The anatomy of a DQG certificate for H₃GeSiH₃, (6e, 6o)

The model geometry is C3v, with these bond lengths in Å: Ge–Si 2.38; Si–H1, Si–H2, Si–H3 1.49; Ge–H4, Ge–H5, Ge–H6 1.54. Angles: H1–Si–Ge 110°, H4–Ge–Si 111°. Dihedrals: H1–Si–Ge–H4 −60°, H2–Si–Ge–H4 180°. H is the Coulomb Hamiltonian of 6 electrons in the 6 natural orbitals of a ¹A′ CASSCF/cc-pVDZ solution, with 23 inner orbitals (17 a′, 6 a″) kept full. This finite model is defined by its integrals in double precision, and its lower bounds say nothing about the continuum.

Orbitals (Cs labels; main atomic weights):
1 (a′): σ(Ge–H); H4/H5/H6 1s 48%, Ge 4s 29%
2 (a′): σ(Ge–H5); Ge 4p 42%, H5 1s 38%
3 (a″): σ(Ge–H4, Ge–H6); H4/H6 1s 57%, Ge 4p 42%
4 (a′): σ*(Ge–H); H4/H5/H6 1s 48%, Ge 4s 37%
5 (a′): σ*(Ge–H5); Ge 4p 53%, H5 1s 28%
6 (a″): σ*(Ge–H4, Ge–H6); Ge 4p 53%, H4/H6 1s 41%

The determinant Φ with occupations |222000⟩ lies at −2367.7437 hartree. E is H's lowest singlet eigenvalue, in millihartree (mEh) from there, and −E will be called the correlation energy. Which spin and symmetry blocks of the D, Q and G conditions carry the lower bound, and which squares hold its slack?

Energy bounds are rounded outwards (lower ones down, upper ones up). The gaps and percentages that follow come from the printed numbers, except the channels' shares in Φ and Ψ, which are rounded to add up to 100%.

⟨H⟩ is linear in the one- and two-electron density matrices (the moments), so its minimum under conditions that every state obeys is a lower bound, here certified in interval arithmetic. The minimizing moments are called the optimum. With annihilators a, occupations n = a†a and their total N, ⟨B†B⟩ ≥ 0 for any linear combination B of monomials aa (D), a†a† (Q) or a†a (G). For aaa (T1) or a†aa (T2), the three-electron terms cancel in ⟨B†B + BB†⟩ ≥ 0. T2′ is ⟨B†B + CC†⟩ ≥ 0, where C is of type a†aa and B adds single annihilators to it. The moments are spin-invariant, and obey the sum rules ⟨X(N − 6)⟩ = ⟨XS_z⟩ = 0 for X = 1 or a†a. So the 6 electrons form 6 singlet and 9 triplet pairs, as do the 6 holes. The singlet operators are P(p,q) = (a_p↑a_q↓ + a_q↑a_p↓)/√2, P(p,p) = a_p↑a_p↓ and C(p,q) = (a†_p↑a_q↑ + a†_p↓a_q↓)/√2, and the triplets are represented by R(p,q) = a_p↑a_q↑ and M(p,q) = a†_p↑a_q↓. Each condition thus splits into a singlet and a triplet channel, which are matrices with a row for each operator.

Full CI (95 ¹A′ functions) gives a state Ψ with the leading weights |222000⟩ 0.967, |112110⟩ 0.0046, |121101⟩ 0.0046, |202020⟩ 0.0035, |220002⟩ 0.0035, |211101⟩ 0.0029 and occupations 1.984, 1.974, 1.974, 0.028, 0.020, 0.020. Ψ proves E ≤ −43.6568 and is numerically exact, so a lower bound's gap to that is its own slack. DQG gives E ≥ −46.09 in 0.04 s, a gap of 2.4332 mEh, or 5.6% of the correlation energy.

The multipliers found write H − L = Σ w B†B, with L the bound and w ≥ 0 in mEh, up to the sum rules and the spin average. So in Φ the squares add up to −L = 46.09 mEh. These are the largest, with the leading terms of each normalized B (all such details are uncertified).
block | terms of B that annihilate Φ | its other terms | w | ⟨B†B⟩ in Φ | product
G triplet A′ | 0.60 M(2,5) − 0.60 M(3,6) − 0.46 M(1,4) + … | −0.08 M(5,2) + 0.08 M(6,3) + 0.06 M(4,1) | 621 | 0.016 | 9.94
Q singlet A′ | 0.46 P†(1,1) + 0.44 P†(2,2) + 0.44 P†(3,3) + … | 0.06 P†(4,4) + 0.06 P†(5,5) + 0.06 P†(6,6) | 454 | 0.010 | 4.54
G triplet A′ | 0.48 M(1,5) − 0.45 M(2,4) − 0.40 M(2,5) + … | 0.06 M(4,2) − 0.04 M(5,1) + 0.03 M(5,2) + 0.03 M(6,3) | 662 | 0.0065 | 4.30
G triplet A″ | 0.48 M(1,6) + 0.45 M(3,4) + 0.40 M(2,6) + … | −0.06 M(4,3) − 0.04 M(6,1) + 0.03 M(5,3) − 0.03 M(6,2) | 662 | 0.0065 | 4.30
That is 50% of the sum.

In Ψ they add up to the gap, and the bound would be exact if every B annihilated Ψ. These are the largest there.
block | terms of B that annihilate Φ | its other terms | w | ⟨B†B⟩ in Ψ | product
G singlet A″ | 0.55 C(5,6) − 0.55 C(6,5) − 0.41 C(2,3) + … | none above 0.01 | 31.3 | 0.0073 | 0.228
G triplet A′ | 0.60 M(2,5) − 0.60 M(3,6) − 0.46 M(1,4) + … | −0.08 M(5,2) + 0.08 M(6,3) + 0.06 M(4,1) | 621 | 0.00034 | 0.211
G singlet A′ | 0.53 C(1,2) − 0.52 C(4,5) − 0.28 C(5,4) + … | −0.30 C(2,2) + 0.30 C(3,3) + … | 610 | 0.00032 | 0.195
G singlet A″ | 0.53 C(1,3) + 0.52 C(4,6) + 0.30 C(2,3) + … | −0.01 C(5,3) + 0.01 C(6,2) + 0.01 C(4,3) | 610 | 0.00032 | 0.195
That is 34% of the sum.

Each channel's share of those two sums, over all its squares before rounding, and the bound without it:
channel | rows | in Φ | in Ψ | E ≥ without it | factor on the gap
D singlet | 21 | 16% | 7% | −47.14 | ×1.43
D triplet | 15 | < 1% | < 1% | −46.12 | ×1.01
Q singlet | 21 | 26% | 19% | −47.67 | ×1.65
Q triplet | 15 | < 1% | < 1% | −46.09 | ×1.00
G singlet | 36 | 16% | 38% | −52.03 | ×3.44
G triplet | 36 | 42% | 36% | −51.77 | ×3.33

Without the G singlet, the optimum violates G, for example on orbitals 1 [σ(Ge–H)], 2 [σ(Ge–H5)], 4 [σ*(Ge–H)] and 5 [σ*(Ge–H5)]. Take B₁ = a†₅↓a₂↓, B₂ = a†₄↓a₁↓ and B₃ = a†₁↑a₄↑.
rounded mean of | Ψ | optimum
B₁†B₁ = n₂↓(1−n₅↓) = n₂↓ − n₂↓n₅↓ | 0.983 | 0.986
B₂†B₂ = n₁↓(1−n₄↓) = n₁↓ − n₁↓n₄↓ | 0.982 | 0.986
B₃†B₃ = (1−n₁↑)n₄↑ = n₄↑ − n₁↑n₄↑ | 0.004 | 0.013
B₁†B₂ = a†₂↓a₅↓a†₄↓a₁↓ = −a†₂↓a†₄↓a₅↓a₁↓ | −0.004 | −0.001
B₁†B₃ = a†₂↓a₅↓a†₁↑a₄↑ = a†₁↑a†₂↓a₅↓a₄↑ | 0.034 | 0.101
B₂†B₃ = a†₁↓a₄↓a†₁↑a₄↑ = a†₁↑a†₁↓a₄↓a₄↑ | −0.041 | −0.112
For B = B₁ − B₂ − 7B₃, the last column gives ⟨B†B⟩ = 0.986 + 0.986 + 49×0.013 + 2×0.001 − 14×0.101 − 14×0.112 = −0.371, against 1.119 in Ψ.

Without the G triplet, the optimum violates G, for example on orbitals 2 [σ(Ge–H5)], 3 [σ(Ge–H4, Ge–H6)], 5 [σ*(Ge–H5)] and 6 [σ*(Ge–H4, Ge–H6)]. Take B₁ = a†₅↑a₂↓, B₂ = a†₂↑a₅↓ and B₃ = a†₃↑a₆↓.
rounded mean of | Ψ | optimum
B₁†B₁ = n₂↓(1−n₅↑) = n₂↓ − n₂↓n₅↑ | 0.9836 | 0.9861
B₂†B₂ = (1−n₂↑)n₅↓ = n₅↓ − n₂↑n₅↓ | 0.0063 | 0.0115
B₃†B₃ = (1−n₃↑)n₆↓ = n₆↓ − n₃↑n₆↓ | 0.0063 | 0.0115
B₁†B₂ = a†₂↓a₅↑a†₂↑a₅↓ = −a†₂↑a†₂↓a₅↓a₅↑ | 0.0594 | 0.1055
B₁†B₃ = a†₂↓a₅↑a†₃↑a₆↓ = a†₂↓a†₃↑a₆↓a₅↑ | −0.0236 | −0.0659
B₂†B₃ = a†₅↓a₂↑a†₃↑a₆↓ = −a†₃↑a†₅↓a₆↓a₂↑ | −0.0031 | 0.0000
For B = B₁ − 6B₂ + 4B₃, the last column gives ⟨B†B⟩ = 0.9861 + 36×0.0115 + 16×0.0115 − 12×0.1055 − 8×0.0659 − 48×0.0000 = −0.2091, against 0.5584 in Ψ.

Without the Q singlet, the optimum violates Q, for example on orbitals 2 [σ(Ge–H5)], 3 [σ(Ge–H4, Ge–H6)] and 5 [σ*(Ge–H5)]. Take B₁ = a†₅↑a†₅↓, B₂ = a†₂↑a†₂↓ and B₃ = a†₃↑a†₃↓.
rounded mean of | Ψ | optimum
B₁†B₁ = (1−n₅↑)(1−n₅↓) = 1 − n₅↑ − n₅↓ + n₅↑n₅↓ | 0.9851 | 0.9849
B₂†B₂ = (1−n₂↑)(1−n₂↓) = 1 − n₂↑ − n₂↓ + n₂↑n₂↓ | 0.0078 | 0.0072
B₃†B₃ = (1−n₃↑)(1−n₃↓) = 1 − n₃↑ − n₃↓ + n₃↑n₃↓ | 0.0078 | 0.0072
B₁†B₂ = a₅↓a₅↑a†₂↑a†₂↓ = a†₂↑a†₂↓a₅↓a₅↑ | −0.0594 | −0.0708
B₁†B₃ = a₅↓a₅↑a†₃↑a†₃↓ = a†₃↑a†₃↓a₅↓a₅↑ | −0.0186 | −0.0352
B₂†B₃ = a₂↓a₂↑a†₃↑a†₃↓ = a†₃↑a†₃↓a₂↓a₂↑ | 0.0031 | −0.0038
For B = B₁ + 8B₂ + 6B₃, the last column gives ⟨B†B⟩ = 0.9849 + 64×0.0072 + 36×0.0072 − 16×0.0708 − 12×0.0352 − 96×0.0038 = −0.2151, against 0.8891 in Ψ.

Without the D singlet, the optimum violates D, for example on orbitals 1 [σ(Ge–H)] and 4 [σ*(Ge–H)]. Take B₁ = a₁↓a₁↑ and B₂ = a₄↓a₄↑.
rounded mean of | Ψ | optimum
B₁†B₁ = n₁↑n₁↓ | 0.986 | 0.987
B₂†B₂ = n₄↑n₄↓ | 0.007 | −0.001
B₁†B₂ = a†₁↑a†₁↓a₄↓a₄↑ | −0.041 | −0.058
The last column's −0.001 for B₂ is already impossible, and the cross term makes it worse. For B = B₁ + 10B₂, ⟨B†B⟩ = 0.987 − 100×0.001 − 20×0.058 = −0.273, against 0.866 in Ψ.

Dropping a single symmetry block of G gives these lower bounds, and factors on the gap.
symmetry | rows | singlet | triplet
A′ | 20 | −51.07 (×3.05) | −51.56 (×3.25)
A″ | 16 | −47.19 (×1.45) | −47.20 (×1.46)

Adding three-index channels to DQG, one at a time:
added | rows | E ≥ | gap closed | seconds
T1 doublet | 70 | −43.868 | 91% | 0.07
T1 quartet | 20 | −45.637 | 19% | 0.05
T2′ doublet | 222 | −43.6654 | 99.6% | 0.3
T2′ quartet | 90 | −43.954 | 88% | 0.08
all four | 402 | −43.6654 | 99.6% | 0.4